The low levels of He₃H₅¹⁰⁺ as a centred pentagonal bipyramid

Nucleus 1 (charge 2) is at (0,0,0); nuclei 2–6 (charge 1) are at height z = 0, 1.5 from the z axis, at azimuths 0°, 72°, …, 288°; nucleus 7 (charge 2) is at (0,0,1.8); nucleus 8 (charge 2) is at (0,0,−1.8). They are held fixed. An electron in ℝ³, at distances r₁, …, r₈ from them, has H = −½Δ − 2/r₁ − 1/r₂ − … − 1/r₆ − 2/r₇ − 2/r₈ in atomic units. Which levels lie below −3.645, and in what order?

Bounds are rounded outwards (lower ones down, upper ones up). Gaps come from the printed bounds.

The point group D₅h makes the sites within {2–6} and {7,8} equivalent. Its 8 symmetry sectors are named here by a function that belongs to each, about the centroid, (s) being the invariant one and φ the azimuth; (x,y), (xy), (xz) and (xyz) are 2-fold. The second level of (s) is called 2(s). One s orbital on each of the 8 sites spans 3×(s), (x,y), (z) and (xy), and the 24 p orbitals span 2×(s), 4×(x,y), 3×(z), 2×(xy), 2×(xz), (xyz) and (sin 5φ).

The table gives the distances Rᵢⱼ and, from their unrounded values, the potential of the other charges Zⱼ and ⟨H⟩ (rounded up) in each nucleus's own 1s orbital.
site | to 1 | to 2 | to 3 | to 4 | to 5 | to 6 | to 7 | to 8 | Σ Zⱼ/Rᵢⱼ | 1s energy
1 | 0 | 1.5 | 1.5 | 1.5 | 1.5 | 1.5 | 1.8 | 1.8 | 5.56 | −7.51
2 | 1.5 | 0 | 1.76 | 2.85 | 2.85 | 1.76 | 2.34 | 2.34 | 4.88 | −5.05
7 | 1.8 | 2.34 | 2.34 | 2.34 | 2.34 | 2.34 | 0 | 3.6 | 3.80 | −5.79

By Birman–Schwinger, the levels below −(2.7)²/2 are as many as the eigenvalues above 2.7 of Σ ZᵢPᵢₙ/n, where Zᵢ is site i's charge and Pᵢₙ projects on its shell n of Sturmians (hydrogen orbitals with exponent 2.7) in the inner product of −½Δ + 3.645. Past shell N, replacing 1/n by 0 can only lower that count, and by 1/(N+1) only raise it. The larger count is finite once 11/(N+1) < 2.7, from N = 4 on. Interval arithmetic gives these numbers of levels in each sector, and of states in all:
N | (s) | (x,y) | (z) | (xy) | (xz) | others | states | time
2 | ≥1 | ≥0 | ≥0 | ≥0 | ≥0 | ≥0 | ≥1 | 30 ms
3 | ≥1 | ≥0 | ≥1 | ≥0 | ≥0 | ≥0 | ≥2 | 40 ms
4 | 2–6 | 1–3 | 1–4 | 0–2 | 0–1 | 0 | 5–22 | 0.1 s
6 | 3 | 1 | 1–2 | 1 | 1 | 0 | 10–11 | 0.2 s
8 | 3 | 1 | 2 | 1 | 1 | 0 | 11 | 0.3 s
So exactly 11 states, not counting spin, lie below −3.645.

Moving the exponent from 2.7 until a count changes encloses each level E.
level | N=4 (0.4 s) | N=8 (0.5 s) | N=15 (6.6 s) | functions | last gap/(−E)
1(s) | [−8.05, −6.37] | [−7.59, −7.48] | [−7.554, −7.535] | 665 | 0.3%
2(s) | [−7.31, −3.78] | [−5.86, −5.47] | [−5.723, −5.663] | 665 | 1%
3(s) | [−5.67, −3.15] | [−4.90, −4.76] | [−4.847, −4.825] | 665 | 0.5%
1(x,y) | [−5.72, −4.24] | [−5.495, −5.470] | [−5.4870, −5.4835] | 1064 | 0.06%
1(z) | [−7.37, −4.56] | [−6.13, −5.88] | [−6.037, −5.998] | 585 | 0.7%
2(z) | [−5.30, −2.26] | [−4.45, −4.11] | [−4.336, −4.290] | 585 | 1%
1(xy) | [−4.94, −2.70] | [−4.358, −4.303] | [−4.3415, −4.3343] | 1055 | 0.2%
1(xz) | [−4.49, −2.60] | [−4.100, −4.071] | [−4.0948, −4.0934] | 920 | 0.03%
Of 24 pairs of levels in different sectors, these columns order 5, 22 and 23. N = 15 proves 1(s) < 1(z) < 2(s) < 1(x,y) < 3(s) < (1(xy), 2(z), overlapping) < 1(xz).

The counts are also what Lehmann's method needs. If (H−λ)(H+3.645) is negative on the span of m independent trial functions of a sector, the top m of its counted levels lie above λ. With Ritz's upper bounds, even-tempered s, p, d and f Gaussians of that symmetry give
1(z) in [−6.021401, −6.021367] and 2(z) in [−4.31802, −4.31776] (113 functions, 38 s);
1(xy) in [−4.33897, −4.33882] (137 functions, 133 s).
Taking the better of each pair of bounds, 1(s) < 1(z) < 2(s) < 1(x,y) < 3(s) < 1(xy) < 2(z) < 1(xz).

The first excitation, to 1(z), costs between 1.51 and 1.54.

With all lengths times 2, N = 15 gives 1(s) in [−4.816, −4.726], 1(z) in [−4.03, −3.79], 2(s) in [−4.03, −3.78], 1(x,y) in [−3.2636, −3.2583], 3(s) in [−3.204, −3.162], 1(xy) in [−2.869, −2.851], 2(z) in [−3.148, −3.116] and 1(xz) in [−2.6289, −2.6265]. So on the way 1(xy) crosses 2(z).